How a potential on H polarizes the rest of HBS

HBS is linear, in the order H–B–S along z. It has B–H = 1.19 Å and B–S = 1.61 Å. Ĥ is the Coulomb Hamiltonian of 10 electrons (12 more are frozen) in 9 orbitals: 5σ² 6σ² 7σ² 2π⁴ of Hartree–Fock (RHF) in cc-pVDZ, and the 4 virtual combinations closest to the STO-3G space. Its rounded integrals define a finite-basis problem, not the continuum one. Energies are in Eh, with totals counted from E(RHF) = −422.815 Eh. The Fock levels are 5σ −0.968 (71% on S), 6σ −0.656 (48% on B), 7σ −0.517 (71% on S), 2π −0.400 (75% on S), 3π 0.206 (76% on B), 8σ 0.428 (49% on B) and 9σ 0.838 (51% on B). Percentages are uncertified weights of orbitals on atoms and, below, of vectors in excitations i → a of the RHF determinant (only the largest are listed).

ψ is the lowest of 1436 ¹A₁ states (in C₂v), with energy E₀. Let O_b be the number of valence electrons on atom b, in Löwdin-orthogonalized projections of the valence STO-3G functions. Adding −εO_a to Ĥ, where a is H, changes ⟨O_b⟩ by εR_b to first order. Bound R_b, first when b is S. Bounds are rounded outwards. Widths are taken from the printed bounds; other table entries, intermediate steps and diagnostics use unrounded values.

As an exception, the self-response's ratio to the uncoupled one comes from the printed numbers. Its range is rounded outwards.

R_b = 2⟨f|K⁻¹|g⟩, where K = Ĥ − E₀, and f and g are the parts of O_aψ and O_bψ orthogonal to ψ. An untimed diagonalization, then verified, supplies ψ and the gap in K ⪰ Δ for each symmetry in which f has a part:
symmetry | states | lowest state | Δ | f consists of | ‖f‖ | ‖g‖ | ⟨f, g⟩
¹A₁ | 1435 | 91% 2π → 3π | 0.280 | 44% 6σ → 8σ and 38% 6σ → 9σ | 0.6413 | 0.8889 | −0.0324

For any x and y, with residuals r = f − Kx and s = g − Ky, J = ⟨f, y⟩ + ⟨x, s⟩ is off by ⟨r|K⁻¹|s⟩. As ‖2K⁻¹ − 1/Δ‖ ≤ 1/Δ, R_b lies in 2J + (⟨r, s⟩ ± ‖r‖‖s‖)/Δ (Barnsley–Robinson). With x = y = 0 this is (−0.03241 ± 0.6413×0.8889)/0.280 ≈ [−2.16, 1.93]. Taking x = f/ω, with f's mean excitation energy ω = 0.943, and y likewise, gives −0.1381 + (−0.009993 ± 0.1403×0.3960)/0.280 ≈ [−0.38, 0.03]. Later rows make J stationary in larger spaces: the span of O_cψ over all atoms c, or excitations of the determinant. Widths are relative to the uncertified R_b = −0.167.
x and y | dimension | ms | 2J | centre shift | ± | R_b | relative width | R_a
x = y = 0 | 0 | 3 | 0 | −0.116 | 2.036 | [−2.16, 1.93] | 2450% | [0.00, 2.94]
x ∝ f, y ∝ g | 1 | 5 | −0.138 | −0.036 | 0.198 | [−0.38, 0.03] | 246% | [0.87, 1.02]
span of all O_cψ | 2 | 4 | −0.138 | −0.062 | 0.197 | [−0.40, 0.00] | 240% | [0.87, 1.02]
singles | 8 | 16 | −0.148 | 0.002 | 0.911 | [−1.06, 0.77] | 1100% | [0.79, 1.64]
up to doubles | 77 | 14 | −0.165 | 0.04 | 0.767 | [−0.90, 0.65] | 928% | [0.81, 1.60]
up to triples | 297 | 14 | −0.166 | 0.008 | 0.142 | [−0.30, −0.01] | 174% | [0.908, 0.990]
up to quadruples | 750 | 28 | −0.1683 | 0.0111 | 0.0351 | [−0.193, −0.122] | 43% | [0.912, 0.945]
up to quintuples | 1162 | 56 | −0.167 | 0.003 | 0.0073 | [−0.172, −0.156] | 9.6% | [0.9147, 0.9193]

2J is no bound off the diagonal: it is too high in the row 'x ∝ f, y ∝ g' and too low in 'up to quadruples'. The 2 vectors made from the correlated ψ give an interval 3.9 times narrower than the 77 excitations of the determinant.

For all atoms, beside the uncertified sum over uncoupled RHF orbitals:
b | bonds from H | ⟨f, g⟩ | uncoupled | x ∝ f, y ∝ g | span of all O_cψ | up to quintuples | first of all the trial spaces to fix the sign
H | 0 | 0.4113 | 0.818 | [0.87, 1.02] | [0.87, 1.02] | [0.9147, 0.9193] | x ∝ f, y ∝ g
B | 1 | −0.3789 | −0.797 | [−0.96, −0.58] | [−0.94, −0.55] | [−0.762, −0.744] | x ∝ f, y ∝ g
S | 2 | −0.0324 | −0.021 | [−0.38, 0.03] | [−0.40, 0.00] | [−0.172, −0.156] | up to triples

Alternation of the sign with the number of bonds provably fails at S. By the best bounds on R_a, the self-response is 1.11 to 1.13 times the uncoupled one.